Moment hierarchy for the spin-1/2 XY model on the body-centred tetragonal lattice, J = (0.3, 1)

Spins 1/2 with Pauli matrices X, Y, Z sit on the infinite body-centred tetragonal lattice (square layers, each over the squares' centres of the last). Its 3D cell has one site (A), and A(0,0,1) is A shifted by (0,0,1) cells. Each cell's six bonds form two symmetry classes:
class 1, J₁ = 0.3: A–A(0,0,1), A–A(1,−1,0) (in a layer, making sheets)
class 2, J₂ = 1: A–A(1,0,0), A–A(0,1,0), A–A(1,0,1), A–A(0,1,1) (between layers, making a connected net)
H = Σ J (XᵢXⱼ + YᵢYⱼ) counts each bond once. Bound the ground-state energy per site, e.

Bounds and proved ranges are rounded outwards (lower ends down, upper ends up). Gaps and percentages come from the printed numbers.

Let t₁, t₂ be the means of ⟨XX + YY⟩ over each class. Then e = 0.6 t₁ + 4t₂. Averaged over spin rotations about z, a bond has ⟨XX⟩ = ⟨YY⟩ = t/2. Squares give a first bound. Products are symmetrized, so that anticommuting strings cancel, and a string outside H is bounded by ±1.
Call A site 0 and A(0,0,1), A(0,0,−1), A(1,−1,0), A(−1,1,0), A(1,0,0), A(−1,0,0), A(0,1,0), A(0,−1,0), A(1,0,1), A(−1,0,−1), A(0,1,1), A(0,−1,−1) sites 1 to 12, with T₁ = X₀X₁+X₀X₂+X₀X₃+X₀X₄+Y₀Y₁+Y₀Y₂+Y₀Y₃+Y₀Y₄ and T₂ = X₀X₅+X₀X₆+X₀X₇+X₀X₈+X₀X₉+X₀X₁₀+X₀X₁₁+X₀X₁₂+Y₀Y₅+Y₀Y₆+Y₀Y₇+Y₀Y₈+Y₀Y₉+Y₀Y₁₀+Y₀Y₁₁+Y₀Y₁₂. For V = 10.4 + 0.1 T₁ + T₂,
  0 ≤ V² = 108.16 + 2.08 T₁ + 20.8 T₂ + 0.01 T₁² + 0.2 T₁T₂ + T₂².
On average T₁ = 4t₁, T₂ = 8t₂, T₁² ≤ 40, T₁T₂ ≤ 32 + 16t₂ and T₂² ≤ 112 + 16t₁, so 24.32 t₁ + 169.6 t₂ ≥ −226.96.
Multiplying by 0.02358 gives e ≥ −5.35172 + R, with the remainder R = 0.02654 t₁ + 0.00084 t₂ (rounded away from zero). Since t₁ ≥ −2 and t₂ ≥ −2, R ≥ −0.05476. So e ≥ −5.4065.

Any state bounds e from above. These repeat a unit along the given cell vectors, perhaps with commuting or disjoint gates on top, so that interval arithmetic can evaluate them on the infinite lattice.
optimized unit | repeated by | e ≤
two unentangled spins | (1,1,1) (1,−1,0) (0,0,1) | −3.4 + 10⁻⁶
two spins with 12 commuting gates exp(−iθSᶻSᶻ), one a bond, in local axes | (1,1,1) (1,−1,0) (0,0,1) | −3.5597
one 4-site cluster | (1,1,2) (1,1,0) (1,−1,0) | −3.4429
one 4-site cluster joined by one 4-site gate | (1,1,2) (1,1,0) (1,−1,0) | −3.4854

The matrix ⟨P†Q⟩ over any list of operators is positive semidefinite in every state. A ground state averaged over symmetries keeps its energy, so entries can be equated under translations and 16 point operations, and many vanish or coincide by spin symmetries and time reversal. Optimizing over the remaining entries, or moments, is a semidefinite program, whose dual certificate is verified in interval arithmetic. The list is centred on A, with 1 included, and reach is the sum of an operator's sites' distances from the centre, in bonds. For example, with A, A(0,0,1), A(1,0,0), A(0,0,−1) as sites 0 to 3, the matrix's real part includes
P \ Q | X₀ | X₁ | X₂ | iZ₀Y₂ | iZ₀Y₃
X₀ | 1 | (1/2)t₁ | (1/2)t₂ | (1/2)t₂ | (1/2)t₁
X₁ | (1/2)t₁ | 1 | ⟨X₁X₂⟩ | 0 | 0
X₂ | (1/2)t₂ | ⟨X₁X₂⟩ | 1 | −⟨Z₀Z₂⟩ | 0
iZ₀Y₂ | (1/2)t₂ | 0 | −⟨Z₀Z₂⟩ | 1 | (1/2)t₂
iZ₀Y₃ | (1/2)t₁ | 0 | 0 | (1/2)t₂ | 1

rung | operators added (how many) | moments | e ≥ | relative gap to −3.5597 | uncertified t₁, t₂ | seconds
1 | X, Y, Z to reach 1 (39); H's own bond strings to reach 1 (24) | 16 | −4.3033 | 21% | 1.04, −1.23 | <0.1
2 | X, Y, Z to reach 3 (441); H's own bond strings to reach 3 (240) | 470 | −4.3033 | 21% | 1.04, −1.23 | 1
3 | other Pauli strings on bonds to reach 2 (252) | 750 | −3.6599 | 2.8% | 0.95, −1.06 | 3
4 | other Pauli strings on bonds to reach 3 (840) | 1650 | −3.6469 | 2.4% | 0.95, −1.05 | 12

Starting from rung 3's −3.6599, each group of operators is either dropped or extended by one shell:
operators | e ≥ if dropped | next reach (how many) | moments | e ≥ if extended
X, Y, Z | −3.8549 | not run | – | –
H's own bond strings | −3.6599 | not run | – | –
other Pauli strings on bonds | −4.3033 | 3 (840) | 1650 | −3.6469
Dropping other Pauli strings on bonds costs most, 0.6434 or 642% of that rung's gap.

Rung 4 raises the −5.4065 worked out above to −3.6469, with a separate certificate that isn't printed. So −3.6469 ≤ e ≤ −3.5597, which is 0.1597 to 0.2469 below the unentangled state's −3.4. Diagonalizing 15 sites with periods (2,1,1) (2,−2,1) (1,−2,−2) gives an uncertified −2.0535, which the upper bound rules out for the infinite lattice. Minimizing and maximizing a mean under rung 3 and e ≤ −3.5597 bounds it too.
symmetry-averaged mean | rung 4, uncertified | best trial state | proved range
t₁ | 0.950 | 0.963 | 0.791 to 1.043
t₂ | −1.054 | −1.034 | −1.060 to −1.008
XX on A–A(1,1,1) (2 steps) | 0.507 | not run | 0.391 to 0.605
XX on A–A(1,−1,1) (2 steps) | 0.494 | not run | 0.387 to 0.572
XX on A–A(2,1,1) (3 steps) | −0.493 | not run | −0.552 to −0.363
XX on A–A(2,−1,−1) (3 steps) | −0.485 | not run | −0.566 to −0.293

At other values of J₁, rung 3 and a state with commuting gates, its repeating unit and angles chosen afresh for each row, give these bounds, beside the rung's uncertified means:
J₁ | e ≥ | e ≤ | relative gap | t₁ | t₂ | XX on A–A(1,1,1)
−0.3 | −4.8333 | −4.7420 | 1.9% | 1.00 | −1.06 | 0.50
−0.1 | −4.4352 | −4.3428 | 2.1% | 0.99 | −1.06 | 0.51
0.1 | −4.0439 | −3.9483 | 2.4% | 0.97 | −1.06 | 0.51
0.5 | −3.2850 | −3.1786 | 3.3% | 0.92 | −1.05 | 0.51
0.7 | −2.9303 | −2.8069 | 4.4% | 0.84 | −1.03 | 0.51
1.1 | −2.7568 | −2.4749 | 11% | −0.90 | −0.19 | 0.14